Three-index conditions on a few orbitals: HCP⁻ with P–C–H at 90°, (7e, 7o)

The model geometry is Cs, with these bond lengths in Å: C–P 1.64; C–H 1.12. Angle: H–C–P 126°. From there the angle P–C–H is set to 90°. H is the Coulomb Hamiltonian of 7 electrons in the 7 natural orbitals of a ²A′ CASSCF/def2-SVP solution, with 8 inner orbitals (6 a′, 2 a″) kept full. This finite model is defined by its integrals in double precision, and its lower bounds say nothing about the continuum.

Orbitals (Cs labels; main atomic weights):
1 (a′): σ(C–P); C 2s 42%, P 3p 39%
2 (a′): σ(C–H); C 2p 51%, H 1s 34%
3 (a′): on C; C 2p 59%, C 2s 25%
4 (a′): in-plane π*(C–P); P 3p 83%, C 2p 9%
5 (a′): σ*(C–H); H 1s 45%, C 2p 42%
6 (a″): π*(C–P); C 2p 62%, P 3p 28%, non-valence 10%
7 (a′): σ*(C–P); P 3p 33%, C 2p 22%, C 2s 20%, non-valence 10%

The determinant Φ with occupations |2221000⟩ and unpaired spins up lies at −378.9178 hartree. E is H's lowest doublet eigenvalue, in millihartree (mEh) from there, and −E will be called the correlation energy. On which orbitals must T1 and T2′ be imposed to mend the DQG lower bound?

Energy bounds are rounded outwards (lower ones down, upper ones up). The gaps and percentages that follow come from the printed numbers.

⟨H⟩ is linear in the one- and two-electron density matrices (the moments), so its minimum under conditions that every state obeys is a lower bound, here certified in interval arithmetic. The minimizing moments are called the optimum. With annihilators a, occupations n = a†a and their total N, ⟨B†B⟩ ≥ 0 for any linear combination B of monomials aa (D), a†a† (Q) or a†a (G). For aaa (T1) or a†aa (T2), the three-electron terms cancel in ⟨B†B + BB†⟩ ≥ 0. T2′ is ⟨B†B + CC†⟩ ≥ 0, where C is of type a†aa and B adds single annihilators to it. With S_z = S = 1/2, the sum rules are ⟨X(N↑ − 4)⟩ = ⟨X(N↓ − 3)⟩ = ⟨XS₊⟩ = 0 for X = 1 or a†a.

Full CI (420 ²A′ functions) gives a state Ψ with the leading weights |2221000⟩ 0.968, |2021200⟩ 0.0058, |2201020⟩ 0.0057, |1121101⟩ 0.0026, |0221002⟩ 0.0023, |1211020⟩ 0.0017 and occupations 1.986, 1.977, 1.975, 1.002, 0.024, 0.019, 0.017. Ψ proves E ≤ −46.7568 and is numerically exact, so a lower bound's gap to that is its own slack. DQG gives E ≥ −52.08 in 2.4 s, a gap of 5.3232 mEh, or 11% of the correlation energy.

Restricted to k orbitals, T1 and T2′ are matrices with one row for each operator, or C(2k,3) + 2k C(2k,2) + 2k rows. The DQG optimum, with (uncertified) occupations 1.983, 1.974, 1.968, 1.004, 0.027, 0.025, 0.019, violates them by over 10⁻⁵ on 2 of the 21 pairs, 23 of the 35 triples and 35 of the 35 quadruples of orbitals. An eigenvalue is the least value of a condition's mean square over B with coefficients of norm 1. Each line below adds the conditions on one of the most violated sets to DQG, or on all sets of a size at once, as separate matrices.
orbitals | rows | lowest eigenvalue | E ≥ | DQG gap closed
{1,3} | 32 | −0.00031 | −52.08 | 0%
{1,5} | 32 | −0.00003 | −52.08 | 0%
{2,5,6} | 116 | −0.0033 | −51.97 | 2.1%
{1,3,7} | 116 | −0.0021 | −51.95 | 2.4%
{2,3,5} | 116 | −0.0016 | −52.01 | 1.3%
{2,3,5,6} | 288 | −0.0047 | −51.83 | 4.7%
{2,4,5,6} | 288 | −0.0038 | −51.86 | 4.1%
{2,3,4,5} | 288 | −0.0038 | −51.67 | 7.7%
{2,5,6,7} | 288 | −0.0038 | −51.92 | 3.0%
all pairs | 672 | – | −52.08 | 0%
all triples | 4060 | – | −51.77 | 5.8%

Now grow the best of those quadruples, 2 [σ(C–H)], 3 [on C], 4 [in-plane π*(C–P)] and 5 [σ*(C–H)], by adding each time the orbital that exposes the lowest eigenvalue. The DQG optimum violates T1 on the set. For B = a₅↓a₃↓a₂↓ (braces are anticommutators), {B†, B} = n₂↓n₃↓n₅↓ + (1−n₂↓)(1−n₃↓)(1−n₅↓) = 1 − n₂↓ − n₃↓ − n₅↓ + n₂↓n₃↓ + n₂↓n₅↓ + n₃↓n₅↓ has the mean 0.0009 in Ψ, but −0.0014 in that optimum.
The DQG optimum violates T2′ on the set. Take B₁ = a†₅↑a₄↓a₃↓ and B₂ = a†₅↑a₅↓a₃↓.
rounded mean of | Ψ | DQG
{B₁†, B₁} = n₃↓n₄↓(1−n₅↑) + (1−n₃↓)(1−n₄↓)n₅↑ = n₅↑ + n₃↓n₄↓ − n₃↓n₅↑ − n₄↓n₅↑ | 0.0028 | 0.0032
{B₂†, B₂} = n₃↓(1−n₅↑)n₅↓ + (1−n₃↓)n₅↑(1−n₅↓) | 0.0032 | 0.0008
{B₁†, B₂} = [n₃↓(1−n₅↑) − (1−n₃↓)n₅↑]a†₄↓a₅↓ = (n₃↓ − n₅↑)a†₄↓a₅↓ | 0.0016 | 0.0025
In the last column the cross term's size exceeds the Cauchy–Schwarz limit √(0.0032×0.0008) = 0.0016. For B = B₁ − B₂, ⟨B†B + BB†⟩ = 0.0032 + 0.0008 − 2×0.0025 = −0.0010, against 0.0028 in Ψ. With 288 rows on {2,3,4,5} (3.0 s), E ≥ −51.67: 7.7% of the DQG gap is closed.

Adding orbital 1, 6 or 7 would expose an eigenvalue of −0.0041, −0.0036 or −0.0030, so 1 [σ(C–P)] is next. The previous optimum violates T1 on the enlarged set. Take B₁ = a₅↓a₂↓a₂↑, B₂ = a₅↓a₂↓a₁↑ and B₃ = a₅↓a₃↑a₂↓.
rounded mean of | Ψ | optimum
{B₁†, B₁} = n₂↑n₂↓n₅↓ + (1−n₂↑)(1−n₂↓)(1−n₅↓) = 1 − n₂↑ − n₂↓ − n₅↓ + n₂↑n₂↓ + n₂↑n₅↓ + n₂↓n₅↓ | 0.00204 | 0.00174
{B₂†, B₂} = n₁↑n₂↓n₅↓ + (1−n₁↑)(1−n₂↓)(1−n₅↓) | 0.00224 | 0.00170
{B₃†, B₃} = n₂↓n₃↑n₅↓ + (1−n₂↓)(1−n₃↑)(1−n₅↓) | 0.00175 | 0.00129
{B₁†, B₂} = [n₂↓n₅↓ − (1−n₂↓)(1−n₅↓)]a†₂↑a₁↑ = −(1 − n₂↓ − n₅↓)a†₂↑a₁↑ | −0.00017 | −0.00092
{B₁†, B₃} = −[n₂↓n₅↓ − (1−n₂↓)(1−n₅↓)]a†₂↑a₃↑ = (1 − n₂↓ − n₅↓)a†₂↑a₃↑ | −0.00040 | −0.00084
{B₂†, B₃} = −[n₂↓n₅↓ − (1−n₂↓)(1−n₅↓)]a†₁↑a₃↑ = (1 − n₂↓ − n₅↓)a†₁↑a₃↑ | −0.00048 | −0.00109
For B = B₁ + B₂ + B₃, the last column gives ⟨B†B + BB†⟩ = 0.00174 + 0.00170 + 0.00129 − 2×0.00092 − 2×0.00084 − 2×0.00109 = −0.00097, against 0.00393 in Ψ.
The previous optimum violates T2′ on the enlarged set. Take B₁ = a†₃↑a₃↓a₁↓ and B₂ = a†₁↑a₃↓a₁↓.
rounded mean of | Ψ | optimum
{B₁†, B₁} = n₁↓(1−n₃↑)n₃↓ + (1−n₁↓)n₃↑(1−n₃↓) = n₃↑ − n₁↓n₃↑ + n₁↓n₃↓ − n₃↑n₃↓ | 0.0018 | 0.0014
{B₂†, B₂} = (1−n₁↑)n₁↓n₃↓ + n₁↑(1−n₁↓)(1−n₃↓) | 0.0022 | 0.0008
{B₁†, B₂} = −[n₁↓n₃↓ − (1−n₁↓)(1−n₃↓)]a†₁↑a₃↑ = (1 − n₁↓ − n₃↓)a†₁↑a₃↑ | 0.0009 | 0.0017
In the last column the cross term's size exceeds the Cauchy–Schwarz limit √(0.0014×0.0008) = 0.0011. For B = B₁ − B₂, ⟨B†B + BB†⟩ = 0.0014 + 0.0008 − 2×0.0017 = −0.0012, against 0.0022 in Ψ. With 580 rows on {1,2,3,4,5} (5.5 s), E ≥ −50.50: 30% of the DQG gap is closed.

Adding orbital 6 or 7 would expose an eigenvalue of −0.0026 or −0.0045, so 7 [σ*(C–P)] is next. The previous optimum violates T1 on the enlarged set. Take B₁ = a₇↓a₃↓a₂↓ and B₂ = a₇↓a₂↓a₁↓.
rounded mean of | Ψ | optimum
{B₁†, B₁} = n₂↓n₃↓n₇↓ + (1−n₂↓)(1−n₃↓)(1−n₇↓) = 1 − n₂↓ − n₃↓ − n₇↓ + n₂↓n₃↓ + n₂↓n₇↓ + n₃↓n₇↓ | 0.00517 | 0.00567
{B₂†, B₂} = n₁↓n₂↓n₇↓ + (1−n₁↓)(1−n₂↓)(1−n₇↓) | 0.00179 | 0.00132
{B₁†, B₂} = −[n₂↓n₇↓ − (1−n₂↓)(1−n₇↓)]a†₃↓a₁↓ = (1 − n₂↓ − n₇↓)a†₃↓a₁↓ | 0.00267 | 0.00314
In the last column the cross term's size exceeds the Cauchy–Schwarz limit √(0.00567×0.00132) = 0.00274. For B = B₁ − 2B₂, ⟨B†B + BB†⟩ = 0.00567 + 4×0.00132 − 4×0.00314 = −0.00161, against 0.00165 in Ψ.
The previous optimum violates T2′ on the enlarged set. Take B₁ = a†₁↑a₇↓a₁↓ and B₂ = a†₃↑a₇↓a₁↓.
rounded mean of | Ψ | optimum
{B₁†, B₁} = (1−n₁↑)n₁↓n₇↓ + n₁↑(1−n₁↓)(1−n₇↓) = n₁↑ − n₁↑n₁↓ − n₁↑n₇↓ + n₁↓n₇↓ | 0.0026 | 0.0014
{B₂†, B₂} = n₁↓(1−n₃↑)n₇↓ + (1−n₁↓)n₃↑(1−n₇↓) | 0.0020 | 0.0007
{B₁†, B₂} = −[n₁↓n₇↓ − (1−n₁↓)(1−n₇↓)]a†₃↑a₁↑ = (1 − n₁↓ − n₇↓)a†₃↑a₁↑ | 0.0013 | 0.0017
In the last column the cross term's size exceeds the Cauchy–Schwarz limit √(0.0014×0.0007) = 0.0010. For B = B₁ − B₂, ⟨B†B + BB†⟩ = 0.0014 + 0.0007 − 2×0.0017 = −0.0013, against 0.0020 in Ψ. With 1,024 rows on {1,2,3,4,5,7} (18 s), E ≥ −47.109: 93% of the DQG gap is closed.

Orbital 6 [π*(C–P)] comes last. With 1,652 rows on {1,2,3,4,5,6,7} (28 s), E ≥ −46.8420: 98% of the DQG gap is closed, and 0.0852 mEh (0.18% of the correlation energy) is left.

So 6 of the 7 orbitals, with 62% of the rows, bring 95% of what all 7 gain.